Ising ring of six spins with a uniform cavity mode

With Pauli matrices X, Y, Z, and no cut-off on the quanta, whose energy is the unit,
H = h + a†a + gV(a + a†), g = 0.2,
h = 0.25(X₁ + X₂ + X₃ + X₄ + X₅ + X₆) − 0.5(Z₁Z₂ + Z₁Z₆ + Z₂Z₃ + Z₃Z₄ + Z₄Z₅ + Z₅Z₆),
V = X₁ + X₂ + X₃ + X₄ + X₅ + X₆.
Enclose the lowest energy E.

Bounds are rounded outwards (lower ones down, upper ones up). Gaps come from the printed numbers.

h has the lowest level −3.192. With |A|² = A†A, dropping |a + gV|² leaves h − 0.04V² ≥ −3.758, where
V² = 6 + 2(X₁X₂ + X₁X₃ + X₁X₄ + X₁X₅ + X₁X₆ + X₂X₃ + X₂X₄ + X₂X₅ + X₂X₆ + X₃X₄ + X₃X₅ + X₃X₆ + X₄X₅ + X₄X₆ + X₅X₆).
The bound ignores the commutators
C = [h, V] = −i(Y₁Z₂ + Z₁Y₂ + Y₁Z₆ + Z₁Y₆ + Y₂Z₃ + Z₂Y₃ + Y₃Z₄ + Z₃Y₄ + Y₄Z₅ + Z₄Y₅ + Y₅Z₆ + Z₅Y₆),
D = [V, C] = −4(Y₁Y₂ − Z₁Z₂ + Y₁Y₆ − Z₁Z₆ + Y₂Y₃ − Z₂Z₃ + Y₃Y₄ − Z₃Z₄ + Y₄Y₅ − Z₄Z₅ + Y₅Y₆ − Z₅Z₆),
C†C = 12 + 2(X₁X₂ + Y₁Y₃ + Z₁Z₃ + Y₁Y₅ + Z₁Z₅ + X₁X₆ + X₂X₃ + Y₂Y₄ + Z₂Z₄ + Y₂Y₆ + Z₂Z₆ + X₃X₄ + Y₃Y₅ + Z₃Z₅ + X₄X₅ + Y₄Y₆ + Z₄Z₆ + X₅X₆) + 2(Y₁Z₂Y₃Z₄ + Y₁Z₂Z₃Y₄ + Z₁Y₂Y₃Z₄ + Z₁Y₂Z₃Y₄ + Y₁Y₂Z₃Z₆ + Y₁Z₂Y₃Z₆ + Z₁Y₂Z₃Y₆ + Z₁Z₂Y₃Y₆ + Y₁Z₂Y₄Z₅ + Y₁Z₂Z₄Y₅ + Z₁Y₂Y₄Z₅ + Z₁Y₂Z₄Y₅ + Y₁Z₂Y₅Z₆ + Y₁Z₂Z₅Y₆ + Z₁Y₂Y₅Z₆ + Z₁Y₂Z₅Y₆ + Y₁Y₃Z₄Z₆ + Y₁Z₃Y₄Z₆ + Z₁Y₃Z₄Y₆ + Z₁Z₃Y₄Y₆ + Y₁Y₄Z₅Z₆ + Y₁Z₄Y₅Z₆ + Z₁Y₄Z₅Y₆ + Z₁Z₄Y₅Y₆ + Y₂Z₃Y₄Z₅ + Y₂Z₃Z₄Y₅ + Z₂Y₃Y₄Z₅ + Z₂Y₃Z₄Y₅ + Y₂Z₃Y₅Z₆ + Y₂Z₃Z₅Y₆ + Z₂Y₃Y₅Z₆ + Z₂Y₃Z₅Y₆ + Y₃Z₄Y₅Z₆ + Y₃Z₄Z₅Y₆ + Z₃Y₄Y₅Z₆ + Z₃Y₄Z₅Y₆).

Eigenstates have ⟨[H, Va]⟩ = ⟨(C − V)a − gV²⟩ = 0. Adding cg times this and its adjoint turns the square into |a + g(1 − c)V − gcC|², and leaves h − g²[(1 + c²)V² − c(1 − c)D + c²C†C]. Its lowest level, a lower bound on E for any c, is at least −3.720 at c = 0.05, −3.696 at 0.1, −3.686 at 0.15, −3.690 at 0.2 and −3.708 at 0.25 (near the best of eleven values tried, 10 ms in all). For c = 0.15 the operator is
h − 0.0409V² + 0.0051D − 0.0009C†C.

The adiabatic bound works with the coordinate q = (a + a†)/2 instead. The zero-point energy of an oscillator of frequency κ gives a†a ≥ (1 − κ²)q² − (1 − κ)/2, and what is left can be minimized at each q. The lowest level of h + 0.4qV is concave in q, so it lies above its chords, and its slope is at most 2.4 in size. At q = −1.4, −1.2, …, 1.4 it is at least −3.302, −3.162, −3.068, −3.015, −3.001, −3.025, −3.088, −3.193, −3.345, −3.554, −3.826, −4.154, −4.526, −4.926, −5.345. With κ = 0.25 the worst piece is −2.526 − 2q + 0.9375q² − 0.375, at q ≈ 1.067, so E ≥ −3.968. A finer and wider grid gives −3.965 at κ = 0.25, and a coherent state at q = 0.95 gives E ≤ −3.526.

Ritz gives −3.402 with 1 quantum, −3.515 with 2, −3.597 with 4 and −3.607941 with 8. From below, E ≥ x if every 64×64 pivot Fₙ = h + n − x − (n + 1)g²VFₙ₊₁⁻¹V is positive, where a completed square shows Fₙ ≥ n/2 for large n. With that and Ritz at 19 quanta, E is in [−3.6079592, −3.6079591] (60 ms). Relative to the shift from h's level (≈ 0.416) the gaps are 36% (square), 19% (commutator) and 86% (adiabatic).

uncertified means | h | V² | D | C†C
lowest level at c = 0 | −2.91 | 21.29 | 22.11 | 20.97
at c = 0.15 | −2.85 | 22.61 | 21.04 | 21.29
Ritz state, with ⟨a†a⟩ ≈ 0.75 | −2.75 | 23.41 | 19.37 | 23.75

As g varies, with the lower bounds on the left:
g | square | commutator (c) | adiabatic (κ) | E | coherent state
0.05 | −3.215 | −3.209 (0.2) | −3.285 (0.9) | [−3.205, −3.204] | −3.198
0.1 | −3.290 | −3.265 (0.2) | −3.410 (0.75) | [−3.248, −3.247] | −3.222
0.15 | −3.446 | −3.393 (0.2) | −3.600 (0.5) | [−3.349, −3.348] | −3.281
0.2 | −3.758 | −3.686 (0.15) | −3.965 (0.25) | [−3.608, −3.607] | −3.526
0.3 | −5.158 | −5.107 (0.1) | −5.511 (0.1) | [−5.048, −5.047] | −5.029
0.4 | −7.512 | −7.478 (0.05) | −7.924 (0.05) | [−7.441, −7.440] | −7.433